Anderson's cluster bound for the transverse-field Ising model on the infinite face-centred cubic lattice

Each site is bonded to its twelve nearest neighbours. With Pauli matrices, H = Σ J ZᵢZⱼ − Σ h Xᵢ. Enclose the ground-state energy per site, e₀, for
  (a) J = −1; h = 6
  (b) J = −1; h = 12

Bounds are rounded outwards (lower ones down, upper ones up). Percentages come from the rounded numbers as printed.

(a) The lattice contains a tetrahedron, with bonds 1–2, 1–3, 1–4, 2–3, 2–4, 3–4. Let K be the same model on this cluster, with J = −2; h = 3. Its couplings total ΣJ = −12, Σh = 12, which is what H has for 2 sites, counting half of each bond at a site. The lattice's symmetries reach every site and every bond, so all copies of K add up to a multiple of H. Hence e₀ is at least K's lowest level divided by that number of sites.

No off-diagonal element is positive, so by Perron–Frobenius some ground state is nonnegative and has every symmetry. Up to the site permutations (1 2 3 4) and (1 2), and flipping all spins, the amplitudes (with their weights) are ψ₁ on ↑↑↑↑ (2), ψ₂ on ↓↑↑↑ (8), ψ₃ on ↓↓↑↑ (6). The weight w counts the configurations that share an amplitude. K is symmetric for the squared norm Σ wψ², and ⟨K⟩ = Σ wψ(Kψ)/Σ wψ². On the amplitudes, K acts as
  (Kψ)₁ = −12ψ₁ − 12ψ₂
  (Kψ)₂ = −3ψ₁ − 9ψ₃
  (Kψ)₃ = −12ψ₂ + 4ψ₃
For any positive ψ, the lowest level is a weighted average of the entry-by-entry ratios Kψ/ψ, as the overlap of ψ with that nonnegative ground state shows. So the least ratio is a lower bound (Barta). ψ = (87, 26, 16) gives Kψ = (−1356, −405, −248), so e₀ ≥ (−452/29)/2 = −226/29 ≥ −7.7932.

For an upper bound, give every site the unnormalized amplitudes (7, 2) on ↑, ↓, with ⟨Z⟩ = 45/53 and ⟨X⟩ = 28/53. With 6 bonds per site, e₀ ≤ −6·(45/53)·(45/53) − 6·(28/53) ≤ −7.4951.

Hence −7.7932 ≤ e₀ ≤ −7.4951, a gap of 4.0% of the trial energy's depth below the spectrum's mean (at 0).

(b) The lattice contains an octahedron, with bonds 1–2, 1–3, 1–4, 1–5, 2–3, 2–5, 2–6, 3–4, 3–6, 4–5, 4–6, 5–6. Let K be the same model on this cluster, with J = −1; h = 4. Its couplings total ΣJ = −12, Σh = 24, which is what H has for 2 sites.

Up to the site permutations (1 2 3 6 4 5), (1 6) and (1 2 6 4), and flipping all spins, the amplitudes (with their weights) are ψ₁ on ↑↑↑↑↑↑ (2), ψ₂ on ↓↑↑↑↑↑ (12), ψ₃ on ↓↓↑↑↑↑ (24), ψ₄ on ↓↑↑↑↑↓ (6), ψ₅ on ↓↓↓↑↑↑ (8), ψ₆ on ↓↓↑↓↑↑ (12). Now
  (Kψ)₁ = −12ψ₁ − 24ψ₂
  (Kψ)₂ = −4ψ₁ − 4ψ₂ − 16ψ₃ − 4ψ₄
  (Kψ)₃ = −8ψ₂ − 8ψ₅ − 8ψ₆
  (Kψ)₄ = −8ψ₂ + 4ψ₄ − 16ψ₆
  (Kψ)₅ = −24ψ₃
  (Kψ)₆ = −16ψ₃ − 8ψ₄ + 4ψ₆
ψ = (57, 31, 22, 18, 21, 17) gives Kψ = (−1428, −776, −552, −448, −528, −428), so e₀ ≥ (−428/17)/2 = −214/17 ≥ −12.5883.

For an upper bound, give every site the unnormalized amplitudes (1, 1) on ↑, ↓, with ⟨Z⟩ = 0 and ⟨X⟩ = 1. With 6 bonds per site, e₀ ≤ −12.

Hence −12.5883 ≤ e₀ ≤ −12, a gap of 4.9% of the trial energy's depth below the spectrum's mean (at 0).